Width of the second band of the optical superlattice −0.5 cos 2x − cos 4x + 0.8 cos 6x

An atom on the infinite line has H = −d²/dx² + V with V = −0.5 cos 2x − cos 4x + 0.8 cos 6x, of period π, in recoil units. Bound the width of band 2, counting the lowest as 1.

Bounds are rounded outwards (lower ones down, upper ones up). Percentages, and bounds on the width for this V, come from the printed numbers.

V is even, so by Floquet theory gap n lies between the levels aₙ and bₙ that grow out of cos nx and sin nx. Band 2 runs from max(a₁, b₁) to min(a₂, b₂), and bounding all four as below shows that these are b₁ and a₂. Subdividing the period proves V ≥ v = −1.31, against −2.3 from the amplitudes alone.

b₁ is the lowest level among sin x, sin 3x, sin 5x, …, where
V sin x = 0.25 sin x + 0.25 sin 3x − 0.9 sin 5x + 0.4 sin 7x
V sin 3x = 0.25 sin x − 0.4 sin 3x − 0.25 sin 5x − 0.5 sin 7x + 0.4 sin 9x
V sin 5x = −0.9 sin x − 0.25 sin 3x − 0.25 sin 7x − 0.5 sin 9x + 0.4 sin 11x
Twice the mean of f(H − E)g, for f and g up to sin 5x, is the matrix

  [1.25 − E, 0.25, −0.9]
  [0.25, 8.6 − E, −0.25]
  [−0.9, −0.25, 25 − E]

At E = 1.209 its pivots in Gaussian elimination (exact in sign) are 0.0410, 5.87 and −0.641. As one is negative, min–max gives b₁ < 1.209. On the omitted waves H − E ≥ q² + v − E, where q ≥ 7 is the wave number. So the Schur complement is at least the matrix minus Σ uuᵀ/(q² + v − E), with u each wave's column of couplings. For the lower bound take E = 1.204:

omitted | u | denominator
sin 7x | (0.4, −0.5, −0.25) | 49 − 1.31 − 1.204 = 46.486
sin 9x | (0, 0.4, −0.5) | 81 − 1.31 − 1.204 = 78.486
sin 11x | (0, 0, 0.4) | 121 − 1.31 − 1.204 = 118.486

The entries that change are
(1, 1): 0.046 − 0.16/46.486 ≈ 0.0425581
(1, 2): 0.25 + 0.2/46.486 ≈ 0.2543024
(1, 3): −0.9 + 0.1/46.486 ≈ −0.8978488
(2, 2): 7.396 − 0.25/46.486 − 0.16/78.486 ≈ 7.3885835
(2, 3): −0.25 − 0.125/46.486 + 0.2/78.486 ≈ −0.2501408
(3, 3): 23.796 − 0.0625/46.486 − 0.25/78.486 − 0.16/118.486 ≈ 23.7901199

The pivots become 0.0426, 5.87 and 0.391. As none is negative, b₁ ≥ 1.204.

a₂ is the second level among 1, cos 2x, cos 4x, …, where
V × 1 = −0.5 cos 2x − cos 4x + 0.8 cos 6x
V cos 2x = −0.25 − 0.5 cos 2x + 0.15 cos 4x − 0.5 cos 6x + 0.4 cos 8x
V cos 4x = −0.5 + 0.15 cos 2x − 0.25 cos 6x − 0.5 cos 8x + 0.4 cos 10x
Up to cos 4x the matrix is

  [−2E, −0.5, −1]
  [−0.5, 3.5 − E, 0.15]
  [−1, 0.15, 16 − E]

At E = 3.532 its pivots are −7.06, 0.00339 and −1.77. As two are negative, a₂ < 3.532. For the lower bound take E = 3.519:

omitted | u | denominator
cos 6x | (0.8, −0.5, −0.25) | 36 − 1.31 − 3.519 = 31.171
cos 8x | (0, 0.4, −0.5) | 64 − 1.31 − 3.519 = 59.171
cos 10x | (0, 0, 0.4) | 100 − 1.31 − 3.519 = 95.171

The entries that change are
(1, 1): −7.038 − 0.64/31.171 ≈ −7.0585319
(1, 2): −0.5 + 0.4/31.171 ≈ −0.4871676
(1, 3): −1 + 0.2/31.171 ≈ −0.9935838
(2, 2): −0.019 − 0.25/31.171 − 0.16/59.171 ≈ −0.0297243
(2, 3): 0.15 − 0.125/31.171 + 0.2/59.171 ≈ 0.1493699
(3, 3): 12.481 − 0.0625/31.171 − 0.25/59.171 − 0.16/95.171 ≈ 12.4730887

The pivots become −7.06, 0.00390 and 0.431. As only one is negative, a₂ ≥ 3.519.

So 2.31 ≤ a₂ − b₁ ≤ 2.328. With other numbers of waves in each sector:

waves | b₁ | a₂ | uncertainty/width | time
2 | [1.202, 1.242] | [3.518, 3.536] | 2.5% | 3 ms
3 | [1.2045, 1.2082] | [3.519, 3.532] | 0.72% | 2 ms
4 | [1.204651, 1.204667] | [3.5195, 3.5224] | 0.13% | 3 ms
5 | [1.2046518, 1.2046551] | [3.5196327, 3.5196355] | 0.00026% | 3 ms

The width therefore lies in [2.3149776, 2.3149837], about 77% of the free value 4 − 1.

A band's Wannier function is centred on x = 0 if its two edges have the same parity, and on π/2 otherwise (Kohn, Zak). Certified with up to 24 waves, and rounded outwards:

band | bottom | top | centre
1 | a₀ ≥ −0.0720 | a₁ ≤ 0.6823 | 0
2 | b₁ ≥ 1.2046 | a₂ ≤ 3.5197 | π/2
3 | b₂ ≥ 4.4527 | b₃ ≤ 8.5957 | 0
4 | a₃ ≥ 9.4514 | a₄ ≤ 16.0225 | 0

Changing one amplitude:

amplitude of cos 6x | width of band 2
−0.8 | [2.26, 2.27]
0 | [2.29, 2.30]
0.4 | [2.30, 2.31]
0.8 | [2.31, 2.32]
1.6 | [2.32, 2.33]
2.4 | [2.32, 2.33]